Free energy of the ternary alloy on the square lattice with second neighbours

The infinite square lattice with second neighbours has a site at each integer (x,y). Sites that differ by (1,0) or (0,1) share a bond of type 1, and those that differ by (1,−1) or (1,1) share a bond of type 2. Each site holds an atom a, b or c, at equal chemical potentials. aᵢ is 1 if site i holds a, [ab]ᵢⱼ is 1 if the two sites hold one a and one b, both are otherwise 0, and so on. The Boltzmann weight has a factor (4/3)^([ab]ᵢⱼ) for each bond of type 1, (1/5)^([ab]ᵢⱼ) for each bond of type 2 and (3/2)^([ac]ᵢⱼ) · (1/2)^([bc]ᵢⱼ) for each bond. Bound κ = lim Z^(1/N), where Z sums these weights on a rectangle of N sites with free boundaries. The free energy per site is −kT ln κ.

Bounds are rounded outwards (lower ones down, upper ones up). Gaps and percentages come from the printed numbers.

Let λₙ and μₙ be the growth factors of Z per row on an open strip and on a cylinder, with rows of n sites. Building Z column by column instead uses a matrix S that is symmetric, because the weights are mirror symmetric. Rayleigh's principle for S, with half of a strip as trial vector, gives κ^(n−m) ≥ λₙ/λₘ for odd m < n, and tr Sⁿ gives κⁿ ≤ μₙ for even n (Calkin–Wilf).

Each growth factor is the top eigenvalue of a transfer matrix T. Rows equivalent under spatial symmetry form one class. Entry (i, j) sums the weights of all rows of class j that can follow one of class i.

Strip of 1, on a, b, c: 6T = [6 8 9; 8 6 3; 9 3 6] has the characteristic factor x³ − 18x² − 46x + 276, so λ₁ ≈ 3.2712.
Strip of 2, on aa, ab, ac, bb, bc, cc: 10800T = [10800 7680 72900 768 6480 54675; 2880 26176 18630 2880 6210 6075; 24300 16560 72900 720 6210 24300; 768 7680 2160 10800 2700 675; 6480 16560 18630 2700 2700 2700; 54675 16200 72900 675 2700 10800] maps (271, 68, 241, 13, 62, 273) to (36355959, 9131213, 32308560, 1743003, 8311590, 36612000), so 8311590/62 ≤ 10800λ₂ ≤ 9131213/68. Numerically, λ₂ ≈ 12.417.

Each eigenvalue lies between a Rayleigh quotient and the largest ratio (Tv)ᵢ/vᵢ of a positive vector (Collatz–Wielandt), and what follows uses those enclosures unrounded, or the exact values. The table takes the best m, and gives the least gap so far in ln κ over the estimated entropy, Δ ≈ 0.650 per site.
n | m | κ ≥ | κ ≤ | gap/Δ | time
2 | 1 | 3.7957 | 4.9835 | 42% | <0.01 s
3 | 1 | 4.2498 | – | 25% | <0.01 s
4 | 3 | 4.7890 | 4.8047 | 0.50% | <0.01 s
5 | 3 | 4.7902 | – | 0.46% | <0.01 s
6 | 5 | 4.7910 | 4.7928 | 0.058% | 0.01 s
7 | 5 | 4.7911 | – | 0.055% | <0.01 s
8 | 7 | 4.79121 | 4.79145 | 0.0077% | 0.1 s
9 | 7 | 4.79124 | – | 0.0067% | 0.08 s
10 | 9 | 4.791243 | 4.791280 | 0.0012% | 0.9 s
11 | 9 | 4.791248 | – | 0.0010% | 0.9 s
12 | 11 | 4.7912486 | 4.7912547 | 0.00020% | 13 s

Parity matters here: λ₅/λ₄ = 4.79146 exceeds κ and μ₃^(1/3) = 4.755 is below κ. In ln κ, the row n = 4 lies 0.072% of Δ below the best lower bound and 0.43% above the best upper one, whereas the naive λ₄^(1/4) = 4.101 lies 24% below the lower.

Altogether 1.5667910 ≤ ln κ ≤ 1.5667924. Averaging each interaction independently, like Pauling, gives κ ≈ 3 × (29/27)² × 1369/2025 = 2.3397, whose logarithm lies 110% of Δ below the lower bound.